The best shape of cluster for the pair-hopping model on the checkerboard lattice at n = 3/2

Spin-½ electrons move on an infinite two-dimensional lattice with sites A and B in each cell. Each cell's bonds, with the far end's cell offset in brackets, are of two types:
  α (sides): A–B, A–B(1,0), B–A(0,1), A–B(1,−1)
  β (diagonals): A–A(1,0), B–B(0,1)
Each site has six bonds.

  H = Σ_bonds [−t T_ij − W P_ij],

with T_ij = Σ_σ (c†_iσ c_jσ + h.c.), n_i = n_i↑ + n_i↓ and P_ij = c†_i↑ c†_i↓ c_j↓ c_j↑ + h.c. Here t = 1 and W = −1. There are n = 3/2 electrons per site, or 3 per cell, and e is the ground-state energy per site.

Which of these clusters of six sites gives the highest lower bound on e? Sites are named by position, so B10 is site B of cell (1,0).
  (a) A00 B00 B01 B02 B03 B04
  (b) A00 B00 B01 A02 A10 B20
  (c) A00 B00 A01 A02 B11 A12
  (d) A01 A03 B10 B11 B12 B13
  (e) A01 B01 A11 B11 B20 B21
  (f) A01 B01 B02 B10 A11 B11
  (g) A01 A02 B10 A11 B11 B12
  (h) A01 A02 B10 A11 B11 A12
  (i) A01 B01 A02 B10 A11 B11

Bounds are rounded outwards (lower ones down, upper ones up), and a tiny safety margin can shift even round values. Gaps come from the printed numbers.

Averaging a ground state over the lattice's symmetries keeps its energy and gives equivalent terms equal means. All sites are equivalent. So if a cluster operator h has the same total coefficient, for each type of term, as one cell of H − μ Σ n_i, then 2e − 3μ = ⟨h⟩, which is at least the lowest level λ of h over all sectors of particle number and Sᶻ. Each bound has its own best μ, and a cluster's means refer to a mixture of the lowest states of h with the right density. A cell has four α bonds and two β bonds, so with the sites numbered as listed, equal weights are:
cluster | bonds | shape | weight of a bond (α, β) | of a site
(a) | α 12, β 23 34 45 56 | path | 4, 1/2 | 1/3
(b) | α 12 34 56, β 15 23 | path | 4/3, 1 | 1/3
(c) | α 12 23 35 45 56, β 46 | triangle, three dangling sites | 4/5, 2 | 1/3
(d) | α 13 14 25 26, β 34 45 56 | two triangles | 1, 2/3 | 1/3
(e) | α 12 14 34 35 36, β 13 56 | two triangles, one dangling site | 4/5, 1 | 1/3
(f) | α 12 14 16 45 56, β 15 23 46 | four triangles, two dangling sites | 4/5, 2/3 | 1/3
(g) | α 13 15 25 26 34 45, β 14 35 56 | five triangles | 2/3, 2/3 | 1/3
(h) | α 13 15 25 34 45 56, β 14 26 35 | five triangles | 2/3, 2/3 | 1/3
(i) | α 12 14 16 23 36 45 56, β 15 46 | four triangles, 4-ring | 4/7, 1 | 1/3

Upper bounds come from trial states. Uncorrelated sites, filled at random, have energy 0. A Hartree–Fock state with no appreciable local spins and about equal densities on all sites gives e ≤ −1.0365. Separate strips holding 7/9 of the bonds, in matrix-product states of bond dimension 120, give e ≤ −1.0253. A gap is the distance from a lower bound to −1.0365, relative to the energy 1.0365 gained over the uncorrelated sites.

Each bound is at its best μ. N lists the particle numbers in one optimal mixture, with uncertified probabilities.
cluster | equal weights | optimized weights | gap | N | seconds
(a) | −3.5811 | −2.7017 | 161% | 8 (0.09), 9 (0.82), 10 (0.09) | 0.6
(b) | −2.6508 | −2.5771 | 149% | 9 | 0.3
(c) | −2.3380 | −1.7848 | 72% | 8 (0.50), 10 (0.50) | 0.6
(d) | −1.8593 | −1.7567 | 69% | 8 (0.50), 10 (0.50) | 0.4
(e) | −1.9640 | −1.7057 | 65% | 8 (0.32), 9 (0.36), 10 (0.32) | 0.5
(f) | −1.7067 | −1.2787 | 23% | 8 (0.362), 9 (0.273), 10 (0.364), others (0.001) | 0.6
(g) | −1.5429 | −1.2738 | 23% | 8 (0.40), 9 (0.20), 10 (0.40) | 0.7
(h) | −1.5429 | −1.2746 | 23% | 8 (0.436), 9 (0.127), 10 (0.437) | 0.6
(i) | −1.7765 | −1.2774 | 23% | 8 (0.203), 9 (0.594), 10 (0.203) | 0.6

Cluster (g) is best after optimization, while with equal weights (g) and (h) tie for best. Here a cluster with more bonds always gives the better optimized bound. Reweighting helps (a) most, by 0.8794.

The weights of (a), at μ = 4.07, round to
  h = −4 T_12 − 1.14 T_23 − 0.43 T_34 − 0.35 T_45 − 0.08 T_56 + 4 P_12 + 1.68 P_23 − 0.08 P_34 + 0.43 P_45 − 0.03 P_56 − 2.86 n_1 − 3.69 n_2 − 0.88 n_3 − 0.44 n_4 − 0.21 n_5 − 0.06 n_6.
With 0, 1, 2, … electrons the lowest levels are about 0.00, −7.41, −13.29, −14.75, −16.14, −16.82, −17.32, −17.49, −17.616, −17.614, −17.610, −17.36, −16.28. The proved minimum gives e ≥ [−17.6163 + 4.07 × 3]/2 ≥ −2.7032. A separate certificate, not shown, has less rounded coefficients, and its own minimum over all particle numbers gives −2.7017.

For (g), at μ = 2.52, h is the sum over rows of the coefficient times the average of the operators.
operators | equal share | mean at equal shares (uncertified) | optimized coefficient, rounded
T_ij on α bonds, total −4:
  T_13, T_34 | 1/3 | 0.23 | −1.96
  T_15, T_45 | 1/3 | 0.56 | −1.97
  T_25 | 1/6 | 0.69 | −0.05
  T_26 | 1/6 | 0.05 | −0.02
T_ij on β bonds, total −2:
  T_14 | 1/3 | 0.23 | −0.98
  T_35 | 1/3 | 0.56 | −0.98
  T_56 | 1/3 | 0.69 | −0.04
P_ij on α bonds, total 4:
  P_13, P_34 | 1/3 | −0.08 | 1.96
  P_15, P_45 | 1/3 | −0.08 | 2.01
  P_25 | 1/6 | −0.20 | 0.03
  P_26 | 1/6 | 0.05 | 0
P_ij on β bonds, total 2:
  P_14 | 1/3 | −0.08 | 0.98
  P_35 | 1/3 | −0.08 | 1
  P_56 | 1/3 | −0.20 | 0.02
n_i, total −5.04:
  n_1, n_4 | 1/3 | 1.56 | −2.48
  n_2 | 1/6 | 1.76 | −0.02
  n_3 | 1/6 | 1.56 | −1.24
  n_5 | 1/6 | 0.81 | −1.29
  n_6 | 1/6 | 1.76 | −0.01
The levels are about 0.00, −4.20, −7.83, −8.39, −9.32, −10.00, −10.095, −10.114, −10.120, −10.114, −10.110, −10.086, −10.080. The proved minimum gives e ≥ [−10.1198 + 2.52 × 3]/2 = −1.2799. A separate certificate with less rounded coefficients gives −1.2738. Equal weights let ⟨n_6⟩ exceed ⟨n_5⟩ by 0.95, and the optimum brings both to about 1.50.

The gap 0.2373 of (g) splits among the terms of H by the difference of their uncertified means:
term | coefficient per site | mean in the bound | in the best trial state | part of the gap
T_ij on α bonds | −2 | 0.3533 | 0.3476 | 0.011
T_ij on β bonds | −1 | 0.2683 | 0.3030 | −0.035
P_ij on α bonds | 2 | −0.0917 | −0.0218 | 0.140
P_ij on β bonds | 1 | −0.1155 | 0.0054 | 0.121

Two shapes can share H, each adding its own λ. Pairing (g) with (h) gives −1.2736, and pairing it with (a), (b), (c), (d), (e), (f) or (i) gains nothing at this precision.

Result: −1.2736 ≤ e ≤ −1.0365, a gap of 23%. The lower bound comes from pairing (g) with (h), by a separate certificate that is not shown.

With W set to zero, the optimized bounds become (a) −2.9066, (b) −2.8023, (c) −1.5001, (d) −1.5001, (e) −1.5001, (f) −1.0001, (g) −1.0001, (h) −1.0001 and (i) −1.0001, so now (f), (g), (h) and (i) tie for best.